Gap of a valence-bond solid of spins 3/2, 1 and 2

An infinite chain repeats the sites A, B, C, D, E, of spins 3/2, 1, 1, 3/2, 2. H = Σhᵢ has P(5/2) on AB, P(2) on BC, P(5/2) on CD, P(5/2) + P(7/2) on DE and P(5/2) + P(7/2) on EA, where P(J) projects two neighbours on total spin J. Bound the bulk gap Δ.

All bounds are rounded outwards (lower ones down, upper ones up). The percentage width comes from the printed bounds, as does the percentage after “at least”, which is rounded down.

The ground state Ω has n = 1, 1, 1, 2, 2 spin-½ singlets on AB, BC, CD, DE, EA, which caps J at 3/2, 1, 3/2, 3/2, 3/2, and is unique by the AKLT argument. With x = Sᵢ·Sᵢ₊₁:
AB, CD: J = 1/2, 3/2, 5/2 has x = −5/2, −1, 3/2, so h = (2x + 5)(x + 1)/20
BC: J = 0, 1, 2 has x = −2, −1, 1, so h = (x + 2)(x + 1)/6
DE, EA: J = 1/2, 3/2, 5/2, 7/2 has x = −9/2, −3, −1/2, 3, so h = −(2x + 9)(x + 3)(x − 4)/90

Upper bounds. The single mode ΣuᵢSᵢᶻΩ is orthogonal to Ω. Sᵢᶻ raises a bond's total spin J by at most 1, so the bond costs K|uᵢ − uᵢ₊₁|², with K the product of the top J's probability, the mean squared matrix element and the first penalty. Correlations are ⟨SᵢᶻSⱼᶻ⟩ = (Sᵢ+1)(Sⱼ+1)/3 times −n/(n+2) for each bond between.
bond | J: probability | squared element | K | −n/(n+2)
AB | 1/2: 4/9, 3/2: 5/9 | 3/2 → 5/2: 3/10 | 1/6 | −1/3
BC | 0: 1/3, 1: 2/3 | 1 → 2: 5/18 | 5/27 | −1/3
CD | 1/2: 4/9, 3/2: 5/9 | 3/2 → 5/2: 3/10 | 1/6 | −1/3
DE | 1/2: 1/2, 3/2: 1/2 | 3/2 → 5/2: 7/10 | 7/20 | −1/2
EA | 1/2: 1/2, 3/2: 1/2 | 3/2 → 5/2: 7/10 | 7/20 | −1/2
For uᵢ = (−1)ⁱ a cell has energy 658/135 and squared norm 2029/107, so Δ ≤ 0.258. Optimizing a plane wave that alters Ω's matrix-product tensors on 1, 2, 3, 4 sites (17, 57, 180, 614 parameters, 2 s) gives Δ ≤ 0.256, 0.2269, 0.2254, 0.22516 at a phase per cell of π. On 3 sites, waves with Sᶻ = 0, 1, 2 give 0.2254, 0.2254, 0.569.

On three sites the penalized spins of the two bonds overlap by 6j symbols. The lowest sectors of h₁ + h₂ with several states in which both bonds can be penalized:
sites | total spin | bond spins | overlaps | least nonzero level
ABC | 3/2 | 5/2 × 2 | [[√5/10]] | 20E² − 40E + 19 = 0, E = (10 − √5)/10
ABC | 5/2 | 5/2 × 2 | [[√30/10]] | 10E² − 20E + 7 = 0, E = (10 − √30)/10
CDE | 3/2 | 5/2 × 5/2 | [[3/10]] | 7/10
CDE | 5/2 | 5/2 × 5/2,7/2 | [[6√14/35,1/√35]] | (E − 1)(25E² − 50E + 14) = 0, E = (5 − √11)/5
CDE | 7/2 | 5/2 × 5/2,7/2 | [[3√105/35,2√70/35]] | 1
DEA | 1 | 5/2 × 5/2 | [[3/10]] | 7/10
DEA | 2 | 5/2,7/2 × 5/2,7/2 | [[47/70,4√3/35], [4√3/35,1/35]] | (50E² − 65E + 14)(50E² − 135E + 84) = 0, E = (13 − √57)/20
DEA | 3 | 5/2,7/2 × 5/2,7/2 | [[23/35,6√10/35], [6√10/35,1/7]] | 4/5
BCD has the same least levels as ABC.
EAB has the same least levels as CDE.
Over all sectors, listed or not, the nonzero levels are at least 0.4522 on ABC and BCD; 0.3366 on CDE and EAB; 0.2725 on DEA. As H² ≥ Σ(hᵢ + hᵢ₊₁)² − Σhᵢ², and h² is at most its largest weight times h, H² ≥ γH holds with γ, set by DE, equal to 0.3366 + 0.2725 − 1, which is not positive.

Lower bounds. Let εₘ be the least nonzero level of m consecutive terms with open ends. Terms more than 1 apart commute, so their products are ≥ 0, and ‖h‖ ≤ 1. Squaring the block and adding its translates, as Knabe did, then gives Δ ≥ (mεₘ − 1)/(m − 1). Gosset and Mozgunov's weights j(m + 1 − j) on the terms give (28/27)(ε₆ − 3/28) at m = 6. More flexibly, a semidefinite program makes Σᵢⱼhᵢhⱼ/(m − |i − j|) − γΣhᵢ/m + Y⊗1 − 1⊗Y ≥ 0 on the block, where Y acts on the excited states of m − 1 terms, within each total spin. Over all translates Y cancels and only distant products are missing, so H² ≥ γH and Δ ≥ γ.
m | largest matrix | εₘ ≥ | its total spin and sites | Knabe | Gosset–Mozgunov | unknowns in Y | γ | seconds
2 | 4 | 0.2725 | 2, DEA | none | none | 7 | fails (≈ −0.27) | 0.04
3 | 10 | 0.2653 | 2, CDEA | none | none | 67 | 0.163 | 0.2
4 | 27 | 0.2396 | 2, CDEAB | none | 0.0471 | 602 | 0.2200 | 0.5
5 | 101 | 0.2441 | 1, BCDEAB | 0.0551 | 0.110 | 5836 | 0.22429 | 32
6 | 357 | 0.2411 | 5/2, ABCDEAB | 0.0893 | 0.138 | – | not run | 1

What mattered at m = 4. Each version of that inequality is limited by a worst block state (uncertified), whose products at distance 0, 1, … add up to about the best γ, in units of its energy. With Y = 0 it has 14, 36, 36, 14% of its energy on successive terms, whereas Y forces equal shares, on average over where the block starts.
version | % of its energy in the leading parts of h | products by distance | γ
Y = 0 | DE(5/2): 35, EA(5/2): 35, AB(5/2): 14, CD(5/2): 14, the rest: 2 | 1.0000, −1.0862, 0.1244, 0.0020 | 0.0401
no products beyond distance 1 | DE(5/2): 29, EA(5/2): 29, AB(5/2): 16, CD(5/2): 16, the rest: 10 | 1.000, −1.002 | none
full | DE(5/2): 30, EA(5/2): 30, AB(5/2): 15, CD(5/2): 15, the rest: 10 | 1.000, −0.882, 0.099, 0.003 | 0.2200

So 0.22429 ≤ Δ ≤ 0.22516, a width of 0.39% of the upper bound. The bound from the best explicit u above is too high by at least 14%.